XY network of six spins with a mode that reaches one spin

With Pauli matrices X, Y, Z, and no cut-off on the quanta, whose energy is the unit,
H = h + a†a + gV(a + a†), g = 2,
h = X₁X₂ + Y₁Y₂ + X₁X₆ + Y₁Y₆ + X₂X₃ + Y₂Y₃ + X₃X₄ + Y₃Y₄ + X₃X₅ + Y₃Y₅ + X₃X₆ + Y₃Y₆ + X₄X₅ + Y₄Y₅ + X₅X₆ + Y₅Y₆,
V = Z₁.
Enclose the lowest energy E.

Bounds are rounded outwards (lower ones down, upper ones up). Gaps come from the printed numbers.

h has the lowest level −8.222. With |A|² = A†A, dropping |a + gV|² leaves h − 4V² ≥ −12.222, where
V² = 1.
The bound ignores the commutators
C = [h, V] = 2i(X₁Y₂ − Y₁X₂ + X₁Y₆ − Y₁X₆),
D = [V, C] = −4(X₁X₂ + Y₁Y₂ + X₁X₆ + Y₁Y₆),
C†C = 16 − 8(Z₁Z₂ + Z₁Z₆ − X₂X₆ − Y₂Y₆).

Eigenstates have ⟨[H, Va]⟩ = ⟨(C − V)a − gV²⟩ = 0. Adding cg times this and its adjoint turns the square into |a + g(1 − c)V − gcC|², and leaves h − g²[(1 + c²)V² − c(1 − c)D + c²C†C]. Its lowest level, a lower bound on E for any c, is at least −11.431 at c = 0.02, −11.091 at 0.03, −10.520 at 0.05, −11.976 at 0.1 and −15.215 at 0.15 (near the best of eleven values tried, 20 ms in all). For c = 0.05 the operator is
h − 4.01V² + 0.19D − 0.01C†C = −4.17 + 0.24(X₁X₂ + Y₁Y₂ + X₁X₆ + Y₁Y₆) + 0.08(Z₁Z₂ + Z₁Z₆ − X₂X₆ − Y₂Y₆) + X₂X₃ + Y₂Y₃ + X₃X₄ + Y₃Y₄ + X₃X₅ + Y₃Y₅ + X₃X₆ + Y₃Y₆ + X₄X₅ + Y₄Y₅ + X₅X₆ + Y₅Y₆.

The adiabatic bound works with the coordinate q = (a + a†)/2 instead. The zero-point energy of an oscillator of frequency κ gives a†a ≥ (1 − κ²)q² − (1 − κ)/2, and what is left can be minimized at each q. The lowest level of h + 4qV is concave in q, so it lies above its chords, and its slope is at most 4 in size. At q = 0, ±0.4, …, ±2.4 it is at least −8.222, −8.677, −9.75, −11.086, −12.536, −14.039, −15.573. With κ = 0.05 the worst piece is −6.524 − 3.7575q + 0.9975q² − 0.475, at q ≈ 1.883, so E ≥ −10.538. A finer and wider grid gives −10.534 at κ = 0.05, and a coherent state at q = 1.9 gives E ≤ −10.049.

Ritz gives −8.810 with 1 quantum, −9.138 with 2, −9.664 with 4, −10.047 with 8 and −10.0840607 with 16. From below, E ≥ x if every 64×64 pivot Fₙ = h + n − x − (n + 1)g²VFₙ₊₁⁻¹V is positive, where a completed square shows Fₙ ≥ n/2 for large n. With that and Ritz at 37 quanta, E is in [−10.0840649, −10.0840648] (0.3 s). Relative to the shift from h's level (≈ 1.86) the gaps are 115% (square), 23% (commutator) and 24% (adiabatic).

uncertified means | h | D | C†C
lowest level at c = 0 | −8.22 | 10.81 | 30.61
at c = 0.05 | −8.17 | 10.30 | 29.32
Ritz state, with ⟨a†a⟩ ≈ 3.4 | −6.55 | 3.79 | 28.83

As g varies, with the lower bounds on the left:
g | square | commutator (c) | adiabatic (κ) | E | coherent state
0.5 | −8.472 | −8.306 (0.15) | −8.273 (0.9) | [−8.264, −8.263] | −8.221
1 | −9.222 | −8.561 (0.15) | −8.461 (0.55) | [−8.412, −8.411] | −8.221
1.5 | −10.472 | −9.021 (0.1) | −9.088 (0.15) | [−8.824, −8.823] | −8.627
2 | −12.222 | −10.520 (0.05) | −10.534 (0.05) | [−10.085, −10.084] | −10.049
3 | −17.222 | −14.975 (0.03) | −15.310 (0.05) | [−14.819, −14.818] | −14.811
4 | −24.222 | −22.448 (0.02) | −22.230 (0) | [−21.732, −21.731] | −21.729